Stability against breakup of a biexciton with hole masses 2 and 1 and electron mass 1 in a plane

Four point charges move in a continuous plane, with H = Σ pᵢ²/2mᵢ + Σᵢ<ⱼ qᵢqⱼ/rᵢⱼ and ħ = 1. Particles 1 to 4 have charges +1, +1, −1, −1 and masses 2, 1, 1, 1. E is the bottom of the spectrum, at zero total momentum, with identical particles symmetric in space. Labels such as 13 name groups of particles. Is there a bound state, and by how much?

All bounds are rounded outwards (lower ones down, upper ones up), with T and the required −V rounded up. Percentages come from the printed numbers and, except the first trial function's, are rounded down.

By the HVZ theorem the continuum starts at the lowest breakup into two fragments. A trial energy proves binding only against lower bounds on those. A fragment with no attraction counts as 0, and a pair with attraction −g/r and ν = 1/mᵢ + 1/mⱼ has −2g²/ν. Triples are bounded below by a verified local energy (Barta) or by their pairs. Upper bounds come from Gaussians or from their own breakups. Rounded outwards:
13, 14: g = 1, ν = 1.5, energy [−1.33334, −1.33333]
23, 24: g = 1, ν = 2, energy −1
123, 124: [−1.37720, −1.36977], at least 2.7% below its pair 13
134: [−1.49610, −1.48616], at least 11% below its pair 13
234: [−1.12963, −1.12158], at least 12% below its pair 23

The breakups, up to symmetry, are:
fragments | their charges | energy
13 + 24 | 0, 0 | [−2.33334, −2.33333]
134 + 2 | −1, +1 | [−1.49610, −1.48616]
123 + 4 | +1, −1 | [−1.37720, −1.36977]
234 + 1 | −1, +1 | [−1.12963, −1.12158]
12 + 34 | +2, −2 | 0
The lowest is 13 + 24.

A first trial function is exp(−Σ aᵢⱼrᵢⱼ²), with a₁₃ = a₁₄ = 0.31, a₂₃ = a₂₄ = 0.16 and the rest zero. Its kinetic energy is Σaν ≈ (2 × 0.31 × 1.5 + 2 × 0.16 × 2) ≈ 1.570. Each ⟨1/r⟩ is √(2π/Ω), where Ω is the pair's resistance in a network of conductances aᵢⱼ: Ω₁₂ = 4.738, Ω₁₃ = Ω₁₄ = 2.677, Ω₂₃ = Ω₂₄ = 4.189, Ω₃₄ = 4.255. The potential energy is 1.152 − 2 × 1.532 − 2 × 1.225 + 1.215 ≈ −3.147. The total, about −1.577, is 32% short of −2.33334.

Sums of such Gaussians, symmetrized and with every aᵢⱼ locally optimized as a random search adds terms, under a growing cap on their widths, give in ball arithmetic the upper bounds U. Margins are relative, and rounded down.
Gaussians | U | margin below −2.33334 | seconds
1 | −1.885 | −19.3% | 0.03
3 | −2.313 | −0.872% | 0.09
8 | −2.497 | 7.01% | 0.3
20 | −2.54965 | 9.27% | 1.1
60 | −2.56161 | 9.78% | 2.6
200 | −2.56258 | 9.82% | 10

U first passes −2.33334 with eight Gaussians. The system is bound, by at least 0.229. A separate splitting of H into triples gives E ≥ −3.0115, so the binding energy is at most 0.679.

In the last trial state (⟨1/r⟩ is rounded so as to raise the energy, and ⟨r⟩ is uncertified):
pairs | qᵢqⱼ | ⟨1/r⟩ | ⟨r⟩ | ⟨r⟩ of the pair alone
12 | +1 | 0.99968 | 1.53 | –
13, 14 | −1 | 1.9885 | 1.09 | 0.750
23, 24 | −1 | 1.5784 | 1.28 | 1.00
34 | +1 | 1.0092 | 1.55 | –
Its potential energy is thus V ≤ −5.1249, and its kinetic energy is found to be T ≤ 0.99956/m₁ + 0.56046/m₂ + 0.75118/m₃ + 0.75118/m₄. For other masses the same state, best dilated, gives E ≤ −V²/(4T). That proves binding if it's below each breakup whose fragments don't have opposite charges, since a 1/r tail binds any that do. For example:
change | T | E ≤ | those breakups ≥ | verdict
m₁ × 0.8 | 2.6876 | −2.4431 | −2.2308 (13 + 24) | bound
m₁ × 1.25 | 2.4627 | −2.6662 | −2.4286 (13 + 24) | bound
m₂ × 0.8 | 2.7028 | −2.4293 | −2.2223 (13 + 24) | bound
m₂ × 1.25 | 2.4506 | −2.6794 | −2.4445 (13 + 24) | bound
m₃ × 0.8 | 2.7504 | −2.3873 | −2.2223 (14 + 23) | bound
m₃ × 1.25 | 2.4124 | −2.7218 | −2.5385 (13 + 24) | bound
m₃ and m₄ × 0.8 | 2.9382 | −2.2347 | −2.0318 (13 + 24) | bound
m₃ and m₄ × 1.25 | 2.2622 | −2.9025 | −2.6496 (13 + 24) | bound
At the original masses it's enough that −V ≥ 4.8906 > √(4 × 2.5626 × 2.33334). The repulsions add up to at most 2.009 and can only raise thresholds, so they could all be 11% stronger.